Closed-form bounds for a C₂₁H₁₅ radical with four hexagons in the Hubbard model

The molecule is C₂₁H₁₅, with the SMILES [CH2]C=C1C2=CC=CC=C2C2=CC(C=C)=CC3=C2C1=CC=C3. Its 21 carbons, numbered in that order, have one π orbital each, and the 24 bonds are 1–2–…–14, 15–16–…–21, 3–18, 4–9, 10–17, 12–15 and 16–21. The Hamiltonian is H = −t Σ hᵢⱼ + U Σ nᵢ↑nᵢ↓, where hᵢⱼ = Σσ (c†ᵢσ cⱼσ + h.c.) hops along a bond. Here t = 1 and U = 1, so energies are in units of t.

We bracket E₀, the lowest energy of this finite lattice model with 21 π electrons, from the bond graph and its spectrum. Working figures are rounded, while bounds come from interval arithmetic.

Bounds are rounded outwards (lower ones down, upper ones up), and working figures to the nearest. Gaps and percentages come from the printed bounds, and a percentage after “at least” is rounded down.

The graph is bipartite, with the 11 atoms 1, 3, 5, 7, 9, 11, 13, 15, 17, 19 and 21 on one sublattice and 10 on the other, so by Lieb's theorem the ground state has spin 1/2. Its adjacency matrix A has one zero eigenvalue, and the others are ±x, where y = x² solves y¹⁰ − 24y⁹ + 241y⁸ − … + 182 = 0. So x = 2.5691, 2.1213, 1.9372, 1.6117, 1.4937, 1.1767, 1 (twice), 0.7668 and 0.5883. Dropping the repulsion gives E₀ ≥ −2Σx ≥ −28.530.

Langer and Mattis's bound splits H − 5.25 by spin, into two copies of Tσ + 0.25Σsᵢ(nᵢσ − ½), where Tσ is one spin's hopping and sᵢ = 2nᵢ,−σ − 1 = ±1 is conserved. With s the diagonal matrix of those signs, each is at least −½tr√(A² + 0.0625 − 0.25(As + sA)). Changing sign on one sublattice reverses only the last term, so by concavity it can be dropped:
E₀ ≥ 5.25 − tr√(A² + 0.0625) ≈ 5.25 − 2(2.5812 + 2.1360 + 1.9533 + 1.6310 + 1.5145 + 1.2030 + 2×1.0308 + 0.8065 + 0.6392) − 0.25 = −24.0526, and the certified bound is E₀ ≥ −24.053.

Counting closed walks avoids the eigenvalues. From tr A² = 48, Jensen's inequality gives E₀ ≥ 5.25 − 21√(16/7 + 0.0625) ≥ −26.931. The graph has 24 bonds, 35 two-bond paths, 53 three-bond paths, eight three-armed stars and four 6-cycles, so tr A⁴ = 2×24 + 4×35 = 188 and tr A⁶ = 2×24 + 12×35 + 6×53 + 12×8 + 12×4 = 930. The Gauss rule with these moments of y = x² has nodes at the roots of 822y² − 5253y + 4648, 1.061 and 5.330, with weights 14.975 and 6.025. It can only overestimate √(y + 0.0625), whose fourth derivative is negative, so E₀ ≥ −24.614, which recovers 81% of the 2.878 that Jensen lost.

For upper bounds, let the two spins fill the negative levels of −A with opposite staggered potentials ±Δ. At Δ = 0.05, with ω = √(x² + Δ²), each eigenvalue ±x contributes −x²/ω to the hopping energy and Δ/ω to the total staggered moment.

x | eigenvalues | ω | x²/ω | Δ/ω
2.5691 | 2 | 2.570 | 2.568 | 0.019
2.1213 | 2 | 2.122 | 2.121 | 0.024
1.9372 | 2 | 1.938 | 1.936 | 0.026
1.6117 | 2 | 1.612 | 1.611 | 0.031
1.4937 | 2 | 1.495 | 1.492 | 0.033
1.1767 | 2 | 1.178 | 1.175 | 0.042
1.0000 | 4 | 1.001 | 0.999 | 0.050
0.7668 | 2 | 0.768 | 0.766 | 0.065
0.5883 | 2 | 0.590 | 0.587 | 0.085
0.0000 | 1 | 0.050 | 0.000 | 1.000

The hopping energy is −28.508, and the moment per atom is m = 0.0881. Each atom's double occupancy is (1 − mᵢ²)/4, and uneven moments only lower the total, so this spin-density wave's repulsion is at most 5.25(1 − m²) ≈ 5.209, and E₀ ≤ −23.298. A self-consistent unrestricted determinant reaches −23.324, with |n↑ − n↓| = 0.29 (1), 0.24 (3), 0.17 (19, 21), 0.11 (11, 15), 0.07 (2, 5), 0.06 (7, 9), 0.04 (18, 20), 0.03 (10), 0.02 (4, 6, 8, 12, 14, 16, 17) and 0.01 (13) on the atoms in brackets.

A product of singlets puts the six-electron ground state on the hexagons {4, 5, 6, 7, 8, 9} and {10, 11, 12, 15, 16, 17} (at most −6.6011 each) and the two-electron one on 2–3, 13–14, 18–19 and 20–21 (0.5 − √4.25 = −1.5616 each), and leaves one electron on atom 1. The other eight bonds average to zero, so E₀ ≤ −19.448.

With the unrestricted determinant, −24.053 ≤ E₀ ≤ −23.324, a gap of 3.1% of that state's binding energy from separate atoms. A matrix-product state of bond dimension 200 reaches −23.652, so at least 44% of that gap is on the upper side. Redoing the closed-form constructions at other U gives:

U | E₀ ≥ | ≤ spin-density wave | ≤ product of singlets | gap to the best of these
0.5 | −26.162 | −25.910 | −21.612 | 0.97%
2 | −20.525 | −18.146 | −15.763 | 13%
4 | −15.539 | −10.986 | −10.651 | 41%
8 | −10.080 | −5.854 | −5.984 | 68%
16 | −5.680 | −2.981 | −3.105 | 83%